Choosing moments to bound the energy of an acyclic C₁₃H₁₅ cation in the Hubbard model

The neutral parent is C₁₃H₁₅, with the SMILES [CH2]C(=C)C(=CC=C)C(C=C)=CC=C. Its 13 carbons, numbered in that order, have one π orbital each, and the 12 bonds are 1–2–3, 4–5–6–7, 8–9–10, 11–12–13, 2–4, 4–8 and 8–11. The Hamiltonian is H = −t Σ hᵢⱼ + U Σ nᵢ↑nᵢ↓, where hᵢⱼ = Σσ (c†ᵢσ cⱼσ + h.c.) hops along a bond. Here t = 1 and U = 4, so energies are in units of t.

E₀ is the lowest energy of this finite lattice model with 12 π electrons. Which of 11 families of constraints raise a lower bound on it most?

Bounds are rounded outwards (lower ones down, upper ones up). Unless stated otherwise, gaps and percentages come from the printed numbers.

The Hückel levels are ±2.244, ±1.677, ±1.414, ±1.257, ±0.693, ±0.305 and 0, so 12 free electrons close a shell below a gap of 0.305, at a total of −15.18. With the interaction, the best determinant found, which breaks spin symmetry with |n↑ − n↓| up to 0.87, gives E₀ ≤ −6.448, and a matrix-product state of bond dimension 200 gives E₀ ≤ −8.023. Their difference, 1.575, serves as the correlation energy.

A ground state makes the matrix ⟨A†B⟩ positive semidefinite for A, B in any list of operators, and has ⟨A†(Σnᵢ − 12)⟩ = 0, so the least ⟨H⟩ under these conditions is a lower bound. The first list has 1, cᵢσ, nᵢ, nᵢ↑nᵢ↓, cᵢ↑cᵢ↓, the spins Sᵢ and their adjoints. Averaging over spin rotations and the symmetry (1↔3) leaves 492 unknown moments, and the bound is −15.180, which up to rounding is no better than dropping the interaction. No state has the optimal moments found. They make atom 6 empty, single and double with probabilities p₀ = 0.000, p₁ = 1.000 and p₂ = 0.000, for which Cauchy–Schwarz limits √(⟨h₅₆⟩² + ⟨h₆₇⟩²) to √(8p₁)(√p₀ + √p₂) = 0.00, yet they have √(1.008² + 1.714²) = 1.99.

At atom 2 the equations of motion are
  [c₂↑, H] = −c₁↑ − c₃↑ − c₄↑ + 4n₂↓c₂↑,
  [n₂↓c₂↑, H] = 4n₂↓c₂↑ − (n₂↓c₁↑ − S⁻₂c₁↓ + c†₁↓c₂↑c₂↓) − (n₂↓c₃↑ − S⁻₂c₃↓ + c†₃↓c₂↑c₂↓) − (n₂↓c₄↑ − S⁻₂c₄↓ + c†₄↓c₂↑c₂↓).
They suggest some of these 11 candidates, each taken together with adjoints, spin-rotated images and i ↔ j:
- Hubbard operators: nᵢ↓cᵢ↑ on the 13 atoms
- hops: Σσ c†ᵢσ cⱼσ on the 12 bonds
- triplet pairs: cᵢ↑cⱼ↑ on the 12 bonds
- spin-dressed electrons: Sᶻᵢcⱼ↑ + S⁻ᵢcⱼ↓ on the 12 bonds
- pair-dressed holes: c†ⱼ↓cᵢ↑cᵢ↓ on the 12 bonds
- spin-3/2 operators: S⁺ᵢcⱼ↓ on the 12 bonds
- spin twists: Sᵢ×Sⱼ on the 12 bonds
- distant spin dressings: Sᶻᵢcₖ↑ + S⁻ᵢcₖ↓ on the 14 pairs i, k two bonds apart
- distant charge dressings: nᵢcₖ↑ on the 14 pairs i, k two bonds apart
- two-site density matrices: ρ ⪰ 0 on the 12 bonds
- three-site density matrices: ρ ⪰ 0 on the 14 connected triples

Each round tries every candidate left. The table gives the share of the remaining gap that it closes, and the best is kept. A row ends when its family is kept, and too large means over 3500 moments. Nothing tried in round 5 reaches 2%, so we stop there. Figures for sets whose bounds aren't printed use unrounded values.

candidate | round 1 | round 2 | round 3 | round 4 | round 5
Hubbard operators | 81%
hops | 42% | 0% | 6% | 1% | 0.2%
triplet pairs | 0% | 0% | 0.1% | 0% | 0%
spin-dressed electrons | 0% | 48% | 43%
pair-dressed holes | 52% | 5% | 18% | 14% | too large
spin-3/2 operators | 0% | 0% | 0.3% | 0% | 0%
spin twists | 0% | 0% | 0.3% | 0% | 0.4%
distant spin dressings | 0% | 34% | 21% | 23%
distant charge dressings | <0.1% | 8% | 4% | 4% | too large
two-site density matrices | 45% | 6% | 0% | 0% | 0%
three-site density matrices | 79% | 51%

round | added | moments | largest block | seconds for the kept set | E₀ ≥ | gap/correlation energy
1 | Hubbard operators | 692 | 24 | 0.3 | −9.414 | 88%
2 | three-site density matrices | 1550 | 24 | 3.7 | −8.710 | 44%
3 | spin-dressed electrons | 2066 | 46 | 5.5 | −8.417 | 25%
4 | distant spin dressings | 3207 | 71 | 18 | −8.327 | 19%

The spin-dressed electrons work together with the Hubbard operators: they raise the bound by under 0.001 in round 1, but by 0.671 in round 2. Once the Hubbard operators are in, the gain from three-site density matrices falls from 5.644 to 0.704. Leaving one family out of the final set multiplies its gap by 2.2 (Hubbard operators), 1.56 (three-site density matrices), 1.79 (spin-dressed electrons) and 1.30 (distant spin dressings).

Here are some uncertified moments of the optima found, beside the symmetry-averaged trial state's. Spin correlations are left out where the energy needn't fix them yet.

moment | round 1 | round 2 | round 4 | trial state
⟨n₁⟩ | 0.953 | 0.954 | 0.948 | 0.972
⟨n₂⟩ | 0.902 | 0.949 | 0.925 | 0.956
⟨n₄⟩ | 0.892 | 0.845 | 0.860 | 0.848
⟨n₅⟩ | 0.909 | 0.897 | 0.889 | 0.872
⟨n₆⟩ | 0.912 | 0.933 | 0.942 | 0.933
⟨n₁↑n₁↓⟩ | 0.032 | 0.039 | 0.042 | 0.049
⟨n₂↑n₂↓⟩ | 0.095 | 0.103 | 0.102 | 0.110
⟨n₄↑n₄↓⟩ | 0.064 | 0.076 | 0.086 | 0.090
⟨n₅↑n₅↓⟩ | 0.056 | 0.072 | 0.071 | 0.072
⟨n₆↑n₆↓⟩ | 0.078 | 0.089 | 0.089 | 0.089
⟨h₁₂⟩ | 1.080 | 0.976 | 0.970 | 0.984
⟨h₂₄⟩ | 0.787 | 0.897 | 0.798 | 0.704
⟨h₄₅⟩ | 0.998 | 1.067 | 1.058 | 1.020
⟨h₄₈⟩ | 0.846 | 0.876 | 0.873 | 0.912
⟨h₅₆⟩ | 1.027 | 0.988 | 0.938 | 0.917
⟨S₁·S₂⟩ | – | −0.349 | −0.295 | −0.321
⟨S₂·S₄⟩ | – | −0.192 | −0.131 | −0.101
⟨S₄·S₅⟩ | – | −0.299 | −0.240 | −0.227
⟨S₄·S₈⟩ | – | −0.128 | −0.150 | −0.149

The mean occupations per one-electron orbital, each rounded on its own, are:

level | round 1 | round 2 | round 4 | trial state
−2.244 | 1.895 | 1.921 | 1.862 | 1.857
−1.677 | 1.830 | 1.838 | 1.810 | 1.801
−1.414 | 1.780 | 1.782 | 1.763 | 1.761
−1.257 | 1.740 | 1.763 | 1.753 | 1.746
−0.693 | 1.467 | 1.520 | 1.565 | 1.623
−0.305 | 1.134 | 1.133 | 1.134 | 0.947
0.000 | 0.919 | 0.936 | 0.937 | 1.000
0.305 | 0.554 | 0.292 | 0.280 | 0.297
0.693 | 0.317 | 0.229 | 0.248 | 0.272
1.257 | 0.172 | 0.157 | 0.196 | 0.216
1.414 | 0.141 | 0.161 | 0.180 | 0.206
1.677 | 0.048 | 0.174 | 0.158 | 0.163
2.244 | 0.003 | 0.097 | 0.114 | 0.113

With the multipliers checked in interval arithmetic, the families kept give −8.327 ≤ E₀ ≤ −8.023. For other values of U, here is the bracket with the first list and Hubbard operators, and the share of it that one more family closes.

U | 1 | 2 | 8 | 16
E₀ ≤ | −12.583 | −10.608 | −5.581 | −3.985
E₀ ≥ | −12.942 | −11.426 | −7.373 | −5.859
hops | 0% | 0% | 0% | 0%
triplet pairs | 0% | 0% | 0% | 0%
spin-dressed electrons | 55% | 49% | 49% | 52%
pair-dressed holes | 11% | 7% | 3% | 2%
spin-3/2 operators | 0% | 0% | 0% | 0%
spin twists | 0% | 0% | 0% | 0%
distant spin dressings | 50% | 40% | 30% | 28%
distant charge dressings | 18% | 12% | 7% | 9%
two-site density matrices | 4% | 2% | 26% | 53%
three-site density matrices | 44% | 46% | 62% | 77%